Building the Kantorovich potential of four electrons on 10 sites of a triangular lattice

A finite lattice model has four electrons, at most two per site. Along two unit vectors at 60°, the sites are A (1,0), B (2,0), C (3,0), D (0,1), E (1,1), F (2,1), G (0,2), H (1,2), J (2,2), K (1,3):

   A B C
  D E F
   G H J
      K

The Coulomb pair energy 36/r is rounded to w = 36, 21, 18, 14, 12 at squared distances r² = 1, 3, 4, 7, 9. A pair on one site has w = 70. The mean occupations are ρ = A 0.2, B 0.2, C 0.2, D 0.2, E 0.3, F 0.3, G 0.3, H 0.6, J 0.6, K 1.1. A plan is a mixture of configurations (lists of occupied sites) with these means, and V is the least mean repulsion of any plan. No quantum state with these occupations has less.

The pair energies are
   A  B  C  D  E  F  G  H  J  K
A 70 36 18 36 36 21 21 18 14 12
B    70 36 21 36 36 18 21 18 14
C       70 14 21 36 14 18 21 14
D          70 36 18 36 21 14 14
E             70 36 36 36 21 18
F                70 21 36 36 21
G                   70 36 18 21
H                      70 36 36
J                         70 36
K                            70

Given any potential u on the sites, call a configuration's repulsion minus its sum of u its net energy. If c is the lowest of the 615 net energies, averaging gives V ≥ c + Σ u_i ρ_i. Start from the Fermi–Amaldi potential, 3/4 of Σ_j w_ij ρ_j, rounded: u = A 66, B 74, C 66, D 69, E 92, F 95, G 84, H 113, J 104, K 112. The lowest is BGJK, with c = 125 − 74 − 84 − 104 − 112 = −249, so V ≥ −249 + 389.7 = 140.7.

If every lowest configuration has at most k electrons in a set S, but ρ(S) > k, raising u on S by δ gains δ(ρ(S) − k), until a fuller configuration ties. Each step scans many sets for an S with a large gain. It lists the configurations that are lowest, then one that ties with them soonest and its present net energy.
1. S = CFHJK has ρ = 2.8 but gets 2 from BGJK. AHJK has 3 there, at 152 − 66 − 113 − 104 − 112 = −243, so δ = 6. Now u = (66, 74, 72, 69, 92, 101, 84, 119, 110, 118), c = −261, V ≥ 145.5.
2. S = K has ρ = 1.1 but gets 1 from AHJK, BGJK, CDHK, CEJK, DFHK. DFKK has 2 there, at 158 − 69 − 101 − 118 − 118 = −248, so δ = 13. Now u = (66, 74, 72, 69, 92, 101, 84, 119, 110, 131), c = −274, V ≥ 146.8.
3. S = EGH has ρ = 1.2 but gets at most 1 from AHJK, BGJK, CDHK, CEJK, DFHK, DFKK. CEHK has 2 there, at 143 − 72 − 92 − 119 − 131 = −271, so δ = 3. Now u = (66, 74, 72, 69, 95, 101, 87, 122, 110, 131), c = −277, V ≥ 147.4.
4. S = K has ρ = 1.1 but gets 1 from AHJK, BGJK, CDHK, CEHK, CEJK, DFHK. FGKK has 2 there, at 175 − 101 − 87 − 131 − 131 = −275, so δ = 2. Now u = (66, 74, 72, 69, 95, 101, 87, 122, 110, 133), c = −279, V ≥ 147.6.
5. S = DEGHJK has ρ = 3.1 but gets 3 from AHJK, BGJK, CDHK, CEHK, CEJK, DFHK, FGKK. DHJK has 4 there, at 157 − 69 − 122 − 110 − 133 = −277, so δ = 2. Now u = (66, 74, 72, 71, 97, 101, 89, 124, 112, 135), c = −285, V ≥ 147.8.

The lowest configurations can now be mixed into ρ, and such a plan attains the bound:
probability | configuration | repulsion | sum of u
0.2 | AHJK | 18 + 14 + 12 + 36 + 36 + 36 = 152 | 437
0.2 | BGJK | 18 + 18 + 14 + 18 + 21 + 36 = 125 | 410
0.2 | DFHK | 18 + 21 + 14 + 36 + 21 + 36 = 146 | 431
0.1 | CEHK | 21 + 18 + 14 + 36 + 18 + 36 = 143 | 428
0.1 | CEJK | 21 + 21 + 14 + 21 + 18 + 36 = 131 | 416
0.1 | EHJK | 36 + 21 + 18 + 36 + 36 + 36 = 183 | 468
0.1 | FGKK | 21 + 21 + 21 + 21 + 21 + 70 = 175 | 460
Hence V = 0.2·152 + 0.2·125 + 0.2·146 + 0.1·143 + 0.1·131 + 0.1·183 + 0.1·175 = 147.8, which is 111.85 below the mean field, ½Σ_ij w_ij ρ_i ρ_j = 259.65. Relative to that 111.85, the gap was 6.3% initially, 2.1% after step 1, 0.36% after step 3 and 0.18% after step 4.